A sum of squares for three coupled anharmonic coordinates

(a) A particle in three dimensions has H = −∇² + V with V = 9x²y² + 4y⁴ + 9y²z² + 9x² + xz/4 + z²/2 (ħ²/2m = 1). E₀ is its lowest energy. Enclose E₀ between a sum of squares and a Gaussian.
(b) As in (a), with V = 9x²y² + 4y⁴ + 9y²z² + 9x² + 2xz + z²/2.
(c) As in (a), with V = 9x²y² + 4y⁴ + 9y²z² + 9x² + 4xz + z²/2.

Bounds are rounded outwards (lower ones down, upper ones up). Gaps and percentages come from the rounded numbers as printed.

(a) For any real vector field W, H = ΣAᵢ†Aᵢ + U with Aᵢ = ∂ᵢ + Wᵢ and U = V + div W − |W|². So E₀ ≥ min U.

W = (2x/3, 2y/3, 2z/3) has div W = 2 and |W|² = 4x²/9 + 4y²/9 + 4z²/9, so
  U = 9x²y² + 4y⁴ + 9y²z² + 77x²/9 + xz/4 − 4y²/9 + z²/18 + 2
    = 4(y² − 1/18)² + 9x²y² + 9y²z² + (77/9)(x + 9z/616)² + 2383z²/44352 + 161/81
and E₀ ≥ 161/81 > 1.98.

W = (17x/6, 5y/3, 2z/3) has div W = 31/6 and |W|² = 289x²/36 + 25y²/9 + 4z²/9, so
  U = 9x²y² + 4y⁴ + 9y²z² + 35x²/36 + xz/4 − 25y²/9 + z²/18 + 31/6
    = 4(y² − 7/18)² + 9x²y² + 9y²z² + (35/36)(x + 9z/70)² + y²/3 + 199z²/5040 + 739/162
and E₀ ≥ 739/162 > 4.56.

W = (35x/12 + z/24, 5y/3, x/24 + 2z/3) has div W = 21/4 and |W|² = 4901x²/576 + 43xz/144 + 25y²/9 + 257z²/576, so
  U = 9x²y² + 4y⁴ + 9y²z² + 283x²/576 − 7xz/144 − 25y²/9 + 31z²/576 + 21/4
    = 4(y² − 25/72)² + 9x²y² + 9y²z² + (283/576)(x − 14z/283)² + 953z²/18112 + 6179/1296
and E₀ ≥ 6179/1296 > 4.76.

Upper bound. Let ψ² be Gaussian with covariance C = [[α, 0, κ], [0, β, 0], [κ, 0, δ]] and mean 0, so that its kinetic energy is tr C⁻¹/4. Here ⟨V⟩ = 9αβ + 12β² + 9βδ + 9α + κ/4 + δ/2. With α = 1/6, β = 1/6, δ = 1/3 and κ = 0, E₀ ≤ (3/2 + 3/2 + 3/4) + (1/4 + 1/3 + 1/2 + 3/2 + 1/6) = 13/2 = 6.5.

So 4.76 ≤ E₀ ≤ 6.50, a gap of 27% of the zero-point energy. Numerically (uncertified) E₀ ≈ 6.418. On the same scale the lower bounds 1.98, 4.56 and 4.76 miss it by 69%, 29% and 26%, and the upper by 1.3%.

(b) W = (x/2, y/2, z/2) has div W = 3/2 and |W|² = x²/4 + y²/4 + z²/4, so
  U = 9x²y² + 4y⁴ + 9y²z² + 35x²/4 + 2xz − y²/4 + z²/4 + 3/2
    = 4(y² − 1/32)² + 9x²y² + 9y²z² + (35/4)(x + 4z/35)² + 19z²/140 + 383/256
and E₀ ≥ 383/256 > 1.49.

W = (7x/3, 5y/3, z/3) has div W = 13/3 and |W|² = 49x²/9 + 25y²/9 + z²/9, so
  U = 9x²y² + 4y⁴ + 9y²z² + 32x²/9 + 2xz − 25y²/9 + 7z²/18 + 13/3
    = 4(y² − 25/72)² + 9x²y² + 9y²z² + (32/9)(x + 9z/32)² + 31z²/288 + 4991/1296
and E₀ ≥ 4991/1296 > 3.85.

W = (23x/8 + z/4, 3y/2, x/4 + 5z/8) has div W = 5 and |W|² = 533x²/64 + 7xz/4 + 9y²/4 + 29z²/64, so
  U = 9x²y² + 4y⁴ + 9y²z² + 43x²/64 + xz/4 − 9y²/4 + 3z²/64 + 5
    = 4(y² − 9/32)² + 9x²y² + 9y²z² + (43/64)(x + 8z/43)² + 65z²/2752 + 1199/256
and E₀ ≥ 1199/256 > 4.68.

Upper bound. Here ⟨V⟩ = 9αβ + 12β² + 9βδ + 9α + 2κ + δ/2. With α = 1/6, β = 1/6, δ = 1/3 and κ = 0, E₀ ≤ (3/2 + 3/2 + 3/4) + (1/4 + 1/3 + 1/2 + 3/2 + 1/6) = 13/2 = 6.5.

So 4.68 ≤ E₀ ≤ 6.50, a gap of 28% of the zero-point energy. Numerically (uncertified) E₀ ≈ 6.392. On the same scale the lower bounds 1.49, 3.85 and 4.68 miss it by 77%, 40% and 27%, and the upper by 1.7%.

(c) W = (x/6, y/6, z/6) has div W = 1/2 and |W|² = x²/36 + y²/36 + z²/36, so
  U = 9x²y² + 4y⁴ + 9y²z² + 323x²/36 + 4xz − y²/36 + 17z²/36 + 1/2
    = 4(y² − 37/288)² + 9x²y² + 9y²z² + (323/36)(x + 72z/323)² + y² + 307z²/11628 + 8999/20736
and E₀ ≥ 8999/20736 > 0.43.

W = (x, 2y, 0) has div W = 3 and |W|² = x² + 4y², so
  U = 9x²y² + 4y⁴ + 9y²z² + 8x² + 4xz − 4y² + z²/2 + 3
    = 4(y² − 1/2)² + 9x²y² + 9y²z² + 8(x + z/4)² + 2
and E₀ ≥ 2.

W = (29x/10 + 3z/5, 17y/10, 3x/5 + 3z/10) has div W = 49/10 and |W|² = 877x²/100 + 96xz/25 + 289y²/100 + 9z²/20, so
  U = 9x²y² + 4y⁴ + 9y²z² + 23x²/100 + 4xz/25 − 289y²/100 + z²/20 + 49/10
    = 4(y² − 29/80)² + 9x²y² + 9y²z² + (23/100)(x + 8z/23)² + y²/100 + 51z²/2300 + 6999/1600
and E₀ ≥ 6999/1600 > 4.37.

Upper bound. Here ⟨V⟩ = 9αβ + 12β² + 9βδ + 9α + 4κ + δ/2. With α = 1/6, β = 1/6, δ = 1/3 and κ = −1/30, E₀ ≤ (75/49 + 3/2 + 75/98) + (1/4 + 1/3 + 1/2 + 3/2 − 2/15 + 1/6) = 18853/2940 < 6.42.

So 4.37 ≤ E₀ ≤ 6.42, a gap of 33% of the zero-point energy. Numerically (uncertified) E₀ ≈ 6.306. On the same scale the lower bounds 0.43, 2.00 and 4.37 miss it by 93%, 68% and 31%, and the upper by 1.8%.